Weighted clusters for the spin-1 Heisenberg model on a planar tiling (3³.4; 3.4.3.4.3.4.3.4.3.4.3.4), J = (1, 0.5)

Spins 1 sit on an infinite planar tiling with the polygons (3³.4; 3.4.3.4.3.4.3.4.3.4.3.4) around its vertices. Its 2D cell has seven sites (A, B1 to B6), and B1(1,0) is B1 shifted by (1,0) cells. Each cell's 18 bonds form two symmetry classes:
class 1, J₁ = 1: B1–B3, B1–B4, B2–B5, B2–B6, B3–B4, B5–B6 (making triangles)
class 2, J₂ = 0.5: A–B1, A–B1(1,0), A–B2, A–B2(1,0), A–B3(1,0), A–B3(1,−1), A–B4, A–B4(1,−1), A–B5, A–B5(0,1), A–B6(1,0), A–B6(0,1) (making a connected net)
H = Σ J Sᵢ·Sⱼ counts each bond once, with ħ = 1. Bound the ground-state energy per site, e.

Bounds are rounded outwards (lower ones down, upper ones up). Gaps and percentages come from the printed numbers.

Let c₁, c₂ be the means of ⟨S·S⟩ over each class. Then e = (6/7)c₁ + (6/7)c₂. Adding angular momenta shows c₁ + 2c₂ ≥ −3 on a triangle (A, B1, B4) and 3c₁ ≥ −3 on a triangle (B1, B3, B4). Multiplying by 3/7 and 1/7 and summing gives e ≥ −1.7143.

Any state bounds e from above. These repeat a unit along the given cell vectors, perhaps with commuting or disjoint gates on top, so that interval arithmetic can evaluate them on the infinite lattice.
optimized unit | repeated by | e ≤
21 unentangled spins | (1,1) (1,−2) | −0.8571
21 spins with 54 commuting gates exp(−iθSᶻSᶻ), one a bond, in local axes | (1,1) (1,−2) | −1.0542
one 10-site, one 8-site and one 3-site cluster | (1,1) (1,−2) | −1.0774
one 10-site, one 8-site and one 3-site cluster joined by three 3-site gates | (1,1) (1,−2) | −1.0888

For Anderson's cluster bound, spread one cell's total couplings, 6 for c₁ and 6 for c₂, over the matching terms in a cluster, to make an operator W. Averaged over its symmetry copies, ⟨W⟩ = 7e in the ground state, so e ≥ λ/7 for its lowest eigenvalue λ. The weights can be tuned, and other terms added with weights that cancel over equivalent places, since neither changes that average. These are six of 46 clusters tried with tuned weights, each the best trade-off of bound and simplicity in its size range, except V, picked as a weaker contrast:
I, B1 with two of its four neighbours and one further site: B1, B3, B4, A(−1,1)
II, B1 with its four neighbours: B1, B3, B4, A, A(−1,0)
III, B1 with its four neighbours and two further sites: B1, A, A(−1,0), B2, B3, B4, A(−1,1)
IV, B1 with its four neighbours and three further sites: B1, B3, B4, A(−1,1), A, A(−1,0), B6(0,1), B5(−1,1)
V, a class-2 square with four of its 20 neighbours: A, B1, A(−1,0), B2, B3, B4, B5, B6
VI, a class-2 square with four of its 20 neighbours and two further sites: A, B1, A(−1,0), B2, B3, B4, B5, B6, A(0,−1), A(−1,1)

The table has certified lower bounds on e, with the number of free weights in brackets. The gap is from a row's best bound to the best trial state's energy, relative to that energy's magnitude, 1.0888.
cluster | sites | bonds by class | equal weights | tuned weights | added pair terms | added four-site terms | gap | seconds
I | 4 | 3+2 | −1.8572 | −1.4355 (1) | −1.3570 (2) | none free | 25% | <0.1
II | 5 | 3+4 | −1.4256 | −1.3080 (2) | −1.2858 (4) | −1.2858 (5) | 18% | 0.1
III | 7 | 3+8 | −1.3880 | −1.2625 (4) | −1.2586 (12) | −1.2575 (27) | 15% | 0.7
IV | 8 | 3+10 | −1.4380 | −1.2523 (5) | −1.2484 (16) | −1.2469 (59) | 15% | 3
V | 8 | 6+8 | −1.3622 | −1.2624 (2) | −1.2490 (4) | −1.2485 (5) | 15% | 0.8
VI | 10 | 6+12 | −1.2369 | −1.2349 (3) | −1.2342 (10) | not run | 13% | 9
On VI, tuned weights close 1.4% of the gap from −1.2369 and added pair terms 0.47%.

Number the sites of VI from 1 to 10. Each row's terms share its weight evenly.
for | terms | equal weight | mean in a ground state of that W | tuned weight
c₁ | 2–5, 2–6, 4–7, 4–8 | 4 | −0.785 | 4.2
c₁ | 5–6, 7–8 | 2 | −0.741 | 1.8
c₂ | 1–2, 1–4, 2–3, 3–4 | 2 | −0.618 | 2.3
c₂ | 1–6, 1–7, 3–5, 3–8 | 2 | −0.681 | 2.1
c₂ | 5–10, 6–10, 7–9, 8–9 | 2 | −0.718 | 1.6
Equal weights let c₂ be −0.718 on 5–10 but −0.618 on the equivalent 1–2. Tuning gives these two terms the weights 0.40 and 0.58, and both means become −0.667 in a mixture of the tuned W's lowest states. For total Sᶻ = 0, 1, 2, 3, 4, W's lowest levels are −8.6445, −8.6445, −8.3235, −7.6995, −6.7443, and no other sector goes below the least of them. With these rounded weights, interval Cholesky factorization proves W ≥ −8.6446, so e ≥ −1.2350. The table's −1.2349 comes from a separate certificate, with the weights tuned to seven decimals.

That optimum still tells apart operators that the lattice makes equivalent. Added terms equalize the set below, the best of up to four tried, using two of the seven further free weights.
added terms | mean beforehand | weight
(S·S)² on 1–2, 1–4, 2–3, 3–4 | 1.616 | 0.1
(S·S)² on 1–6, 1–7, 3–5, 3–8 | 1.569 | −0.14
(S·S)² on 5–10, 6–10, 7–9, 8–9 | 1.607 | 0.04
The five earlier weights are now 4.27, 1.73, 2.49, 2.01, 1.5. With this rounding, W ≥ −8.6412, so e ≥ −1.2345, a gain of 0.0005. The table's −1.2342 comes from a separate certificate, with all ten free weights tuned to seven decimals.

The best lower bound is the table's entry for VI with added pair terms, whose certificate isn't printed. So −1.2342 ≤ e ≤ −1.0888, which is 0.2317 to 0.3771 below the unentangled state's −0.8571.
uncertified mean | optimum of cluster VI | best trial state | difference × coefficient in e
c₁ | −0.7740 | −0.8378 | −0.0547
c₂ | −0.6659 | −0.4325 | 0.2001
The last column adds up to 0.1454, which is cluster VI's gap.

Retuning cluster IV, without added terms, at other values of J₂ gives these bounds, beside its uncertified means:
J₂ | e ≥ | c₁ | c₂
−0.1 | −0.8726 | −0.98 | 0.17
0.1 | −0.8764 | −0.98 | −0.24
0.3 | −1.0295 | −0.85 | −0.59
0.7 | −1.5019 | −0.68 | −0.76
0.9 | −1.7761 | −0.56 | −0.84
1.3 | −2.4114 | −0.28 | −0.97
Used as a trial state at another J₂, the original ground state has energy e + ((12/7)c₂)(J₂ − 0.5), which can't be below that row's bound. Since e ≤ −1.0888, J₂ = 1.3 gives c₂ ≥ (−2.4114 + 1.0888)/(48/35) ≥ −0.965 and J₂ = 0.1 gives c₂ ≤ (−0.8764 + 1.0888)/(−24/35) ≤ −0.309.